Rydberg blockade on a 20-site patch of the square lattice, at detuning Δ = 2

20 atoms sit on a square grid of spacing 1 (dots are empty):
  .  1  .
  2  3  4
  5  6  7
  8  9 10
 11 12 13
 14 15 16
 17 18 19
  . 20  .
A radius of 1.6 blockades 53 pairs. No such pair may be doubly excited. In units of half the Rabi frequency, H = −Σ σˣᵢ − Δk on the allowed configurations, where k counts excited atoms and Δ = 2. Bound the lowest energy E₀.

Bounds, including those on Hψ/ψ, ⟨k⟩ and the cliques' levels, are rounded outwards (lower ones down, upper ones up). Widths come from the printed bounds.

Keeping the blockade only inside the cliques {1,4}, {2,3,5,6}, {7,10}, {8,9,11,12}, {13,16}, {14,15,17,18}, {19,20} enlarges the space, which can only lower the energy. Each clique is then a superatom whose drive grows as √size, with lowest level −(2 + √(4 + 4×4))/2 > −3.237 and −(2 + √(4 + 4×2))/2 > −2.733, so E₀ ≥ −3×3.237 − 4×2.733 = −20.643.

Off-diagonal elements are ≤ 0, so E₀ ≥ min Hψ/ψ for any ψ > 0 (Barta). The N(k) configurations with k excitations leave at most F(k) atoms free to be excited. Take ψ = 1.03ᵏ. Then Hψ/ψ (last column) is lowest for an excited set that leaves the most free:
k | N | such a set | its free atoms | F | −k/1.03 − 2k − 1.03F ≥
0 | 1 | {} | {1…20} | 20 | −20.6
1 | 20 | {1} | {5…20} | 16 | −19.46
2 | 137 | {2,4} | {8…20} | 13 | −19.34
3 | 394 | {1,5,7} | {11…20} | 10 | −19.22
4 | 497 | {2,4,8,10} | {14…20} | 7 | −19.1
5 | 272 | {1,5,7,11,13} | {17,18,19,20} | 4 | −18.98
6 | 55 | {1,5,7,11,13,17} | {19} | 1 | −18.86
7 | 2 | {1,5,7,11,13,17,19} | {} | 0 | −20.8
So this ψ gives E₀ ≥ −20.80. From above, ψ = 1.9ᵏ weights the rows by N×3.61ᵏ ≈ 1, 72.2, 1785, 18,536, 84,408, 166,765, 121,732, 15,980. The unrounded weights give ⟨k⟩ ≥ 5.0648, so E₀ ≤ −(2 + 2/1.9)⟨k⟩ ≤ −15.46.

Now let ψ be any function of k. Barta gives E₀ ≥ −19.1 if every ratio r(k) = ψ(k+1)/ψ(k) has F(k)r(k) ≤ 19.1 − 2k − k/r(k−1). Rounding each down:
  r(0) = 19.1/20 → 0.955
  r(1) = (19.1 − 2 − 1/0.955)/16 → 1.003
  r(2) = (19.1 − 4 − 2/1.003)/13 → 1.008
  r(3) = (19.1 − 6 − 3/1.008)/10 → 1.012
  r(4) = (19.1 − 8 − 4/1.012)/7 → 1.021
  r(5) = (19.1 − 10 − 5/1.021)/4 → 1.05
  r(6) = (19.1 − 12 − 6/1.05)/1 → 1.385
and finally 19.1 − 14 − 7/1.385 ≈ 0.046 ≥ 0. This is a tridiagonal eigenproblem with squared off-diagonals (k+1)F(k) = 20, 32, 39, 40, 35, 24, 7. Rayleigh's upper bound replaces F(k) by its mean (k+1)N(k+1)/N(k), giving 20, 2²×137/20 ≈ 27.4, 3²×394/137 ≈ 25.9, 4²×497/394 ≈ 20.2, 5²×272/497 ≈ 13.7, 6²×55/272 ≈ 7.28, 7²×2/55 ≈ 1.78.

Or each excited atom brings its own factor:
atoms | neighbours | factor | true occupation ≈
1, 20 | 1: {2,3,4} | 1.3 | 0.42
2, 4, 17, 19 | 2: {1,3,5,6} | 1.27 | 0.41
5, 7, 14, 16 | 5: {2,3,6,8,9} | 1.27 | 0.41
8, 10, 11, 13 | 8: {5,6,9,11,12} | 1.27 | 0.41
3, 18 | 3: {1,2,4,5,6,7} | 0.28 | 0.002
6, 15 | 6: {2,3,4,5,7,8,9,10} | 0.28 | 0.002
9, 12 | 9: {5,6,7,8,10,11,12,13} | 0.28 | 0.002
Of the 1378 configurations, none is worse than the first of these three:
  none excited, all free: −2×1.3 − 12×1.27 − 6×0.28 ≥ −19.520
  {1,5,7,11,13,17,19} excited, none free: −14 − 1/1.3 − 6/1.27 ≥ −19.494
  {1,5,7,11,13,18} excited, none free: −12 − 1/1.3 − 4/1.27 − 1/0.28 ≥ −19.491
So E₀ ≥ −19.520, against −20.80 with one factor.

Barta's and Rayleigh's bounds, each optimized separately, with parameters counted after symmetry and widths relative to the 3.0004 that driving provably gains below −14:
  ψ(k), from the two tridiagonal eigenvalues (7 parameters): [−19.0953, −15.6703], 114%
  a factor per excited atom (7 parameters): [−19.4993, −16.0168], 116%
  × a function of k (13 parameters): [−18.1995, −16.1407], 69%
  × a factor per free atom (20 parameters): [−17.3753, −16.6151], 25%
  × pair factors at distance 2 in the blockade graph (34 parameters, 0.1 s): [−17.2093, −16.8692], 11%
  eigenvector (all 1378 configurations): [−17.0005, −17.0004]

Eigenvectors also give E₀ ≥ −15.5885 at Δ = 1.75 and −18.4771 at 2.25. By concavity in Δ, the ground state's ⟨k⟩ lies between 4(17.0004 − 15.5885) = 5.6476 and 4(18.4771 − 17.0004) = 5.9068.